Choosing N-representability conditions beyond P, Q and G: 8 electrons in 7 orbitals of alanine with its C4–O6 bond stretched to 1.55 Å

Alanine (C₃H₇NO₂, SMILES CC(N)C(=O)O, with its heavy atoms numbered from the left), with its C4–O6 bond stretched from 1.34 to 1.55 Å. Bond lengths in Å: C2–C4 1.53; C4–O5 1.20. We keep 8 electrons in 7 localized RHF/6-31G orbitals, and freeze the other 40. Filled in the mean field: 1 = σ(C4–O6), 2 = σ(C2–C4), 3 = π(C4–O5), 4 = p(O5). Empty: 5 = π*(C4–O5), 6 = σ*(C4–O6), 7 = σ*(C2–C4).

H = Σ h_pq E_pq + ½ Σ (pq|rs)(E_pq E_rs − δ_qr E_ps), where E_pq = a_p†a_q + b_p†b_q, and a and b annihilate up and down electrons. Our bounds are for this finite model, defined by these rounded integrals, with h_pq = h_qp, (pq|rs) = (qp|rs) = (rs|pq) and all others zero. Repulsion integrals under 15 were replaced by their mean field. All energies are in millihartree.
h11 = −3540, h22 = −3619, h33 = −3642, h44 = −3614, h55 = −3304, h66 = −2982, h77 = −2518, h12 = −140, h14 = −125, h16 = −355, h17 = 26, h24 = 122, h26 = −22, h27 = 428, h35 = 57, h46 = 46, h47 = 54, h56 = 3, h57 = −3, h67 = −37
(11|11) = 730, (11|22) = 377, (11|33) = 317, (11|44) = 289, (11|55) = 411, (11|66) = 631, (11|77) = 357, (22|22) = 709, (22|33) = 353, (22|44) = 308, (22|55) = 459, (22|66) = 434, (22|77) = 632, (33|33) = 594, (33|44) = 586, (33|55) = 512, (33|66) = 385, (33|77) = 338, (44|44) = 729, (44|55) = 472, (44|66) = 362, (44|77) = 303, (55|55) = 553, (55|66) = 476, (55|77) = 429, (66|66) = 627, (66|77) = 410, (77|77) = 621
(15|15) = 16, (16|16) = 175, (17|17) = 15, (25|25) = 36, (26|26) = 25, (27|27) = 151, (34|34) = 28, (35|35) = 151, (46|46) = 45, (56|56) = 28, (57|57) = 26, (67|67) = 26
(11|12) = 29, (11|16) = −79, (11|17) = 25, (11|26) = 37, (11|27) = −80, (11|35) = 78, (11|46) = 69, (11|67) = −33, (22|14) = 19, (22|16) = 94, (22|17) = −35, (22|26) = −19, (22|27) = −31, (22|35) = 99, (22|46) = 34, (22|47) = 32, (33|16) = 74, (33|24) = −16, (33|27) = −69, (33|35) = −104, (33|46) = −57, (33|47) = −31, (33|67) = 36, (44|16) = 57, (44|24) = −19, (44|26) = −17, (44|27) = −50, (44|35) = −151, (44|46) = −105, (44|47) = −55, (44|67) = 46, (55|14) = 20, (55|16) = 93, (55|27) = −105, (55|35) = 18, (55|67) = 20, (66|12) = 22, (66|17) = 17, (66|26) = 21, (66|27) = −106, (66|35) = 74, (66|46) = 53, (77|14) = 16, (77|16) = 84, (77|17) = −33, (77|26) = −15, (77|35) = 82, (77|46) = 28, (77|47) = 32
(12|26) = 16, (12|27) = −20, (14|16) = 33, (15|56) = 18, (16|17) = −21, (16|27) = −38, (16|35) = 26, (16|67) = 23, (23|25) = 21, (23|57) = −17, (25|37) = −16, (25|57) = −29, (26|67) = −21, (27|35) = −34, (34|45) = −16, (35|46) = 64, (35|47) = 31, (46|47) = 20

How cheaply can we bound the energy E of the lowest singlet to within 3? The variational 2-RDM (two-electron reduced density matrix) lower bound, or bootstrap, is a semidefinite program. Its unknowns are the one- and two-body moments (expectation values), and it minimizes ⟨H⟩ under conditions that the true state meets. The moments that it finds, the minimizer, need not be those of any state. They can be taken real, and averaged over spin rotations. We start with the sum rules ⟨N⟩ = 8, ⟨E_pq N⟩ = 8⟨E_pq⟩ and ⟨S²⟩ = 0, and with ⟨O†O⟩ ≥ 0 for every O that removes two electrons (the P condition), adds two (Q) or moves one (G). At each step we try further conditions, going on to larger ones, up to a limit, if none gains much. We shortlist them by their results, and from that list keep the cheapest that meets the target, or else the cheapest that gains at least two thirds as much as the best.

For orbital 1, say, n1 = E11, m1 = 2 − n1, S1 is its spin, and z1, s1 and d1 project on zero, single and double occupation. A configuration lists the number of electrons in each orbital. The upper bound comes from a truncated configuration-interaction (CI) trial state, here CISDT (up to three electrons moved from 2222000), at −17278.20. Its main configurations, with their weights rounded down, are 2222000 94.5%, 2202200 2.1%, 0222020 0.99%, 2211110 0.77%, 2022002 0.53%, 2212100 0.19%. We build several such states with the help of full CI, which is affordable here, and pick one with a small error. Full CI also guides the search, by showing how much is left to gain. Numbers are computed in floating point unless they are called proved. Proved bounds are rounded outwards. Unproved energies and gains can be off by 1 in their last digit, as we round them so that they add up. Working uses the printed numbers, an expectation value given without working uses the unrounded moments, and a 0 may be a small number rounded.

Step 1. P, Q and G give −17287.80, which leaves a gap of 9.60. We show a few of the moments, rounded, in units of 10⁻⁴. We mostly pick ones that differ a lot from the trial state's, or that a test below depends on.
moment | meaning | trial state | minimizer
d6 | σ*(C4–O6) doubly occupied | 113 | 139
n5 | electrons in π*(C4–O5) | 579 | 778
m1n6 | holes in σ(C4–O6) times electrons in σ*(C4–O6) | 428 | 517
m2n5 | holes in σ(C2–C4) times electrons in π*(C4–O5) | 33 | 217
m4n6 | holes in p(O5) times electrons in σ*(C4–O6) | 132 | 243
S6·S7 | spin correlation of σ*(C4–O6) and σ*(C2–C4) | −4 | 19
E72² | a pair from σ(C2–C4) to σ*(C2–C4) | −1426 | −1726
Against the trial state, the minimizer changes the terms of H that move no electrons by +17.3. Among the others, it saves most on moving a pair from σ(C2–C4) to σ*(C2–C4) (−4.5), then a pair from σ(C4–O6) to σ*(C4–O6) (−2.8), then a pair from π(C4–O5) to π*(C4–O5) (−2.8).
With K = n5 + n6 + n7 electrons excited, ⟨K(K − 1)⟩/⟨K⟩ would be 1 for double excitations alone. It is 1.01 in the trial state and 1.66 in the minimizer, whose excitations come in larger bunches.

To find the numbered tests, we scan thousands of simple inequalities at the minimizer, and pick a few that it breaks, favouring short ones with a large estimated gain. For contrast, we sometimes add one that it meets.

(1) W = 5 S4·S6 − 3 S6·S7 vanishes unless σ*(C4–O6) has an unpaired electron. If only orbital 4 has one too, W ≥ −15/4, and if only 7 has, W ≥ −¾. If both have, W is ½ in the quartet and −4 or 3 in the doublets. So W ≥ −4 s6.
⟨4 s6 + 5 S4·S6 − 3 S6·S7⟩ = 4(82) + 5(−82) − 3(19) = −139, which is impossible. The trial state gives 112.

(2) An odd number of electrons in σ(C4–O6), p(O5) and σ*(C4–O6) leaves a net spin. With Y = m1 + m4 − n6 − 1 and T = S1 + S4 + S6, Y + 2Tz is odd, so its square is at least 1, and averaging over rotations gives 3Y² + 4T² ≥ 3.
⟨Y²⟩ = ⟨1 − m1 − m4 + 3 n6 + 2 z1 + 2 z4 + 2 d6 + 2 m1m4 − 2 m1n6 − 2 m4n6⟩ = 10000 − 273 − 211 + 3(361) + 2(127) + 2(24) + 2(139) + 2(96) − 2(517) − 2(243) = 9851
⟨T²⟩ = ⟨¾ s1 + ¾ s4 + ¾ s6 + 2 S1·S4 + 2 S1·S6 + 2 S4·S6⟩ = ¾(18) + ¾(162) + ¾(82) + 2(8) + 2(−6) + 2(−82) = 36.5
⟨3Y² + 4T² − 3⟩ = 3(9851) + 4(36.5) − 30000 = −301, which is impossible. The trial state gives 51.

Erdahl's T1 condition is ⟨O†O + OO†⟩ ≥ 0 for any sum O of products of three annihilators. The three-body terms cancel. T2 is like T1, but for products of a creator followed by two annihilators. Braces limit O to some orbitals. Three sets in braces give the orbitals for each of O's three factors. Doublet or quartet limits O to that spin. We can ask that a few orbitals have a positive reduced density matrix, with only the electron numbers and spins that the other orbitals can complete. Its higher moments are new unknowns, shared with any other condition on those orbitals.
A condition's cost is its number of Lagrange multipliers: one for an equation or inequality, and r(r + 1)/2 for each spin block with r rows, which makes 3724 for P, Q and G. Its least eigenvalue is that of its matrix at the current minimizer, in the moments' units, with a row for each distinct product of operators. Its gain is the rise in the bound when we add it and solve again. A density matrix has a row for each allowed state. Higher moments are chosen to make the least eigenvalue as large as possible, even where kept conditions share them.
To search for good orbitals for a type of condition, we estimate the gains of many choices, solve with up to three of the most promising, and list the best. Other candidates may just take the orbitals of a numbered test. In all we solve with 19 conditions, and list 9.
condition | cost | least eigenvalue | gain
(2) for every choice of orbitals | 35 | – | 0.51
density matrix of {4,6,7} | 105 | −4.1 | 0.55
density matrix of {1,4,6} | 105 | −2.2 | 0.52
quartet T2 on {2,3,5}†{2,5,7}{3,5,7} | 171 | −30 | 1.65
(1) for every choice of orbitals | 210 | – | 0.23
quartet T2 on {2,3,5,7} | 300 | −31 | 1.82
doublet T1 on {2,4,7}{2,4,7}{2,3,5,6,7} | 630 | −38 | 1.52
T2 on {2,3,7}†{2,5}{2,3,7} | 681 | −40 | 1.48
T1 on {1,2,7}{1,2,6,7}{2,4,6,7} | 685 | −34 | 2.40
We keep quartet T2 on {2,3,5}†{2,5,7}{3,5,7}, and the gap falls to 7.95.

Step 2.
moment | meaning | trial state | minimizer
n5 | electrons in π*(C4–O5) | 579 | 781
m1n5 | holes in σ(C4–O6) times electrons in π*(C4–O5) | 7 | 176
n6n7 | electrons in σ*(C4–O6) times electrons in σ*(C2–C4) | 15 | 167
S6·S7 | spin correlation of σ*(C4–O6) and σ*(C2–C4) | −4 | 17
E72² | a pair from σ(C2–C4) to σ*(C2–C4) | −1426 | −1649
⟨K(K − 1)⟩/⟨K⟩ is 1.63, against 1.01 in the trial state.

T2′ extends T2 by letting each of its two squares add its own single annihilators, on any of the same orbitals, to O.
(3) This tests the amplitude for moving an electron from σ*(C4–O6) to σ*(C2–C4) with the T2′ operators u = E67a2, v = m1a2 and w = m4a2, writing (u,v) for ⟨u†v + vu†⟩.
(u,u) = ⟨n7 + ½ m2n6 − ½ m2n7 − ½ n6n7 − 2 S6·S7⟩ = 202 + ½(157) − ½(351) − ½(167) − 2(17) = −12.5, which is already impossible
(v,v) = ⟨m1 + 2 z1⟩ = 278 + 2(131) = 540
(w,w) = ⟨m4 + 2 z4⟩ = 210 + 2(27) = 264
(u,v) = ⟨E76m1⟩ = −87
(u,w) = ⟨E76m4⟩ = 60
(v,w) = ⟨m1m4⟩ = 96
For O = 4u + v − w, (O,O) = 16(−12.5) + 540 + 264 + 8(−87) − 8(60) − 2(96) = −764, which is impossible. The trial state gives 409. Mixing in 764/1173 ≈ 65% of the trial state would repair it, so alone it can close at most that much of the gap.

(4) The spin of σ*(C4–O6) can couple to σ*(C2–C4) only while that holds one electron, and S6·S7 is −¾ in a singlet and ¼ in a triplet. So S6·S7 ≤ ¼ s7.
⟨¼ s7 − S6·S7⟩ = ¼(31) − 17 = −9.25, which is impossible. The trial state gives 15.5.

We solve with 16 conditions, and list 9.
condition | cost | least eigenvalue | gain
(3) alone | 1 | – | 0.10
density matrix of {6,7} | 15 | −6.4 | 0.06
(4) for every choice of orbitals | 42 | – | 0.06
T2 on {2,6,7}†{4}{6,7} | 99 | −32 | 0.32
density matrix of {4,6,7} | 105 | −3.8 | 0.39
doublet T1 on {1,2}{6,7}{1,4,6} | 210 | −24 | 0.53
quartet T2 on {2,6,7}†{1,4,6,7}{2,4,6,7} | 465 | −40 | 0.82
T1 on {1,2,7}{1,2,4,6}{1,2,6,7} | 685 | −31 | 1.93
T1 on {1,2,7}{1,2,6,7}{2,4,6,7} | 685 | −31 | 1.93
We keep T1 on {1,2,7}{1,2,4,6}{1,2,6,7}, and the gap falls to 6.02.

Step 3.
moment | meaning | trial state | minimizer
n5 | electrons in π*(C4–O5) | 579 | 715
z1 | σ(C4–O6) empty | 105 | 125
m1n5 | holes in σ(C4–O6) times electrons in π*(C4–O5) | 7 | 131
E53² | a pair from π(C4–O5) to π*(C4–O5) | −2808 | −3031
E51E56 | electrons from σ(C4–O6) to π*(C4–O5) and from σ*(C4–O6) to π*(C4–O5) | −2 | −55
⟨K(K − 1)⟩/⟨K⟩ is 1.48, against 1.01 in the trial state.

(5) This tests the amplitude for moving two electrons from σ(C4–O6) and σ*(C4–O6) to π*(C4–O5) with the T2′ operators u = a1E15, v = E56a1, w = m1a5 and x = E34a1.
(u,u) = ⟨m1 − z1 − 2 S1·S5⟩ = 137
(v,v) = ⟨n6 + ½ m1n5 − ½ m1n6 − ½ n5n6 − 2 S5·S6⟩ = 72
(w,w) = ⟨m1 + 2 z1⟩ = 514
(x,x) = ⟨m3 − ½ m1m3 + ½ m1m4 − ½ m3m4 − 2 S3·S4⟩ = 570
(u,v) = ⟨E51E56⟩ = −55
(u,w) = ⟨½ m1 + z1⟩ = 257
(u,x) = ⟨E51E34⟩ = −24
(v,w) = ⟨½ E51E56⟩ = −27
(v,x) = ⟨E34E65⟩ = −118
(w,x) = ⟨½ E51E34⟩ = −12
For O = 6u + 4v − 3w + x, (O,O) = 36(137) + 16(72) + 9(514) + 570 + 48(−55) − 36(257) + 12(−24) − 24(−27) + 8(−118) − 6(−12) = −1124, which is impossible. The trial state gives 795.

We solve with 34 conditions, and list 12. From a long list like this one we also drop some at random, but never the best of all.
condition | cost | least eigenvalue | gain
(5) with any coefficients | 10 | −19 | 0.03
density matrix of {1,5,6} | 105 | −1.7 | 0.14
quartet T2 on {2,3,5,7} | 300 | −8.1 | 0.17
T2′ on {1,5,6} | 606 | −18 | 0.08
T1 on {1,2,7}{1,2,6,7}{2,4,6,7} | 685 | 0 | 0.00
T1 on {1,2,4,6,7} | 875 | −19 | 0.37
density matrix of {2,3,5,7} | 902 | −0.54 | 0.69
quartet T2 on {2,3,4,5,7}†{1,3,5,7}{2,3,5,7} | 1275 | −10 | 0.34
T1 on {2,3,4,5,6,7} | 2695 | −20 | 0.78
all of T1 | 6958 | −43 | 2.02
T2 on {2,3,5,7}†{2,5,6,7}{2,3,4,5,7} | 9346 | −31 | 0.93
T2′ on {1,2,4,6,7} | 10455 | −34 | 1.49
The last addition has cut the gain of T1 on {1,2,7}{1,2,6,7}{2,4,6,7} from 1.93 to 0.00. We keep all of T1, and the gap falls to 4.00.

Step 4.
moment | meaning | trial state | minimizer
n5 | electrons in π*(C4–O5) | 579 | 674
m2n5 | holes in σ(C2–C4) times electrons in π*(C4–O5) | 33 | 108
n5n7 | electrons in π*(C4–O5) times electrons in σ*(C2–C4) | 31 | 99
E53² | a pair from π(C4–O5) to π*(C4–O5) | −2808 | −3008
E61² | a pair from σ(C4–O6) to σ*(C4–O6) | −1944 | −2091
Against the trial state, the minimizer changes the terms of H that move no electrons by +9.4. Among the others, it saves most on moving a pair from π(C4–O5) to π*(C4–O5) (−3.0), then a pair from σ(C4–O6) to σ*(C4–O6) (−2.6), then a pair from σ(C2–C4) to σ*(C2–C4) (−2.0).
⟨K(K − 1)⟩/⟨K⟩ is 1.31, against 1.01 in the trial state.

(6) Let T = S1 + S4 + S6, the spin of σ(C4–O6), p(O5) and σ*(C4–O6), and X = s4 − s1 − s6. If just 4 is singly occupied, X = 1 and a spin is left over, so T² ≥ ¾. Otherwise X ≤ 0. So T² ≥ ¾X.
⟨T² − ¾X⟩ = ⟨(3/2) s1 + (3/2) s6 + 2 S1·S4 + 2 S1·S6 + 2 S4·S6⟩ = (3/2)(18) + (3/2)(102) + 2(−4) + 2(−9) + 2(−71) = 12, so it holds. The trial state gives 31.

We solve with 4 conditions, and list 3.
condition | cost | least eigenvalue | gain
density matrix of {1,4,6} | 105 | −0.35 | 0.05
density matrix of {1,4,6,7} | 902 | −0.20 | 0.30
T2′ on {1,2,4,6,7} | 10455 | −15 | 0.67
We keep T2′ on {1,2,4,6,7}, and the gap falls to 3.33.

Step 5.
moment | meaning | trial state | minimizer
m3 | holes in π(C4–O5) | 570 | 631
n5 | electrons in π*(C4–O5) | 579 | 661
m1n5 | holes in σ(C4–O6) times electrons in π*(C4–O5) | 7 | 56
E53² | a pair from π(C4–O5) to π*(C4–O5) | −2808 | −2994
E61² | a pair from σ(C4–O6) to σ*(C4–O6) | −1944 | −2075
⟨K(K − 1)⟩/⟨K⟩ is 1.18, against 1.01 in the trial state.

(7) X = n5 − m3, the electrons in π(C4–O5) and π*(C4–O5) less 2, takes integer values, so X² ≥ X.
⟨X⟩ = ⟨n5 − m3⟩ = 661 − 631 = 30
⟨X²⟩ = ⟨m3 + n5 + 2 z3 + 2 d5 − 2 m3n5⟩ = 631 + 661 + 2(243) + 2(261) − 2(1132) = 36
⟨½X(X − 1)⟩ = ½(36) − ½(30) = 3, so it holds. The trial state gives 5.3.

We solve with 7 conditions, and list 5.
condition | cost | least eigenvalue | gain
density matrix of {1,4,6,7} | 902 | −0.01 | 0.00
quartet T2 on {1,2,3,5,6}†{1,3,4,5,6}{2,3,4,5,6} | 2850 | −1.1 | 0.01
T2′ on {2,3,5,7} | 2928 | −1.1 | 0.01
T2′ on {3,4,5,6,7} | 10455 | −0.49 | 0.04
T2′ on {2,3,4,5,6,7}†{2,3,5}{1,2,3,4,5,6,7} | 26673 | −10 | 0.52
We keep T2′ on {2,3,4,5,6,7}†{2,3,5}{1,2,3,4,5,6,7}, and the gap falls to 2.81.

These five additions cost 44942, and meet the target. Leaving out each addition in turn would lose 0.00, 0.00, 0.36, 0.37 and 0.52. So T1 on {1,2,7}{1,2,4,6}{1,2,6,7}, the costliest that the target can spare, could now be dropped, which would save 685 and leave a gap of 2.81. For comparison, P, Q and G would leave 4.08 with all of T1 at a cost of 6958, or 2.13 with all of T2′ at a cost of 74781.

For the conditions that we kept, the Lagrange multipliers write H as a constant plus terms with nonnegative expectation values (a sum-of-squares certificate, too long to print). Rounding them and the trial state, checking in exact arithmetic and rounding the result outwards proves −17281.01 ≤ E ≤ −17278.20.
Evaluating the certificate in the trial state shows where the remaining gap is, rounded so as to add up: 0.12 in P, 0.51 in Q, 0.98 in G, 0.17 in all of T1, 0.31 in T2′ on {1,2,4,6,7} and 0.72 in T2′ on {2,3,4,5,6,7}†{2,3,5}{1,2,3,4,5,6,7}. The other conditions have under 0.01 each. Full CI gives −17280.19, so 1.99 of the gap is the trial state's own error.